Barta's bound for the XXZ model on a polyhedron of 8 triangles and 6 quadrilaterals

For 12 spins 1/2, H = Σ (−SᵢˣSⱼˣ − SᵢʸSⱼʸ − 0.5 SᵢᶻSⱼᶻ) over 24 bonds: the path 1–2–…–12, 1–8, 1–11, 2–4, 2–6, 2–7, 3–11, 4–6, 4–12, 5–10, 6–9, 8–10, 8–11, 10–12. Bound the lowest energy E with total Sᶻ = 0, and the step from E to the lowest energy with Sᶻ = 1.

Bounds are rounded outwards (lower ones down, upper ones up) unless marked “about”. Errors and the step's range come from the printed bounds.

Every exchange element is −1/2, though the graph has odd loops, so E ≥ min Hψ/ψ for any ψ > 0 on the 924 configurations with 6 spins down. If a counts antiparallel bonds, ψ = 1 has Hψ/ψ = −3 − 0.25a. As a is at most 18 and averages 24×2×6×6/(12×11) = 144/11, −7.5 ≤ E ≤ −6.272.

Take ψ = tᵃ with t = 1.05. Exchanging an antiparallel bond's spins adds −½t^(the change in a) to the diagonal energy. The worst configuration at each a:
a | configurations | down spins of the worst | Hψ/ψ
18 | 20 | {2,4,6,8,10,11} | 1.5 − ½(18t⁻²) ≥ −6.664
16 | 120 | {1,2,4,6,8,10} | 1 − ½(2t² + 4 + 8t⁻² + 2t⁻⁴) ≥ −6.554
14 | 372 | {1,3,4,5,8,9} | 0.5 − ½(2t² + 12) ≥ −6.603
12 | 272 | {3,5,7,8,10,11} | −½(12t²) ≥ −6.615
10 | 114 | {1,2,3,4,6,9} | −0.5 − ½(4t⁴ + 6t²) ≥ −6.239
8 | 24 | {1…6} | −1 − ½(2t⁶ + 4t⁴ + 2t²) ≥ −5.874
6 | 2 | {2…7} | −1.5 − ½(6t⁶) ≥ −5.521
So E ≥ −6.664. Raising t worsens the row a = 12, and lowering it a = 18. Numerically, those values of a hold 24% and 3.7% of the true state's weight.

For comparison, a star of d bonds with Sᶻ = m has its lowest level at −Δ/4 − ½√((d+1)²/4 + (Δ² − 1)m²) if |m| ≤ (d − 1)/2, where Δ = −0.5 is the zz coupling. Its polarized states, at Δd/4, lie higher. H is half the sum of the stars of 3 and 5 bonds around every site, with the minima 0.125 − 4/4 and 0.125 − 6/4, so E ≥ ½(−6×0.875 − 6×1.375) = −6.75.

The eigenvector certifies −6.34895 ≤ E ≤ −6.34894. Barta's and Rayleigh's bounds, each optimized, with parameters counted after symmetry and errors relative to that upper end:
  tᵃ (1 parameter): −6.637 (4.5%) and −6.3423 (0.10%)
  a factor per bond (3 parameters): −6.610 (4.1%) and −6.3435 (0.086%)
  + pairs at distance 2 (8 parameters): −6.382 (0.52%) and −6.34885 (0.0014%)
  + all pairs (8 parameters): −6.382 (0.52%) and −6.34885 (0.0014%)
Rayleigh's best t is about 1.068, and at its unrounded value Barta's bound is about −6.8.

With 5 spins down, such functions give [−6.283, −6.25681]. So by them alone the step lies between −6.283 + 6.34885 = 0.06585 and −6.25681 + 6.382 = 0.12519. That sector's eigenvector certifies [−6.25691, −6.25690], and the two eigenvectors narrow the difference to [0.09203, 0.09205].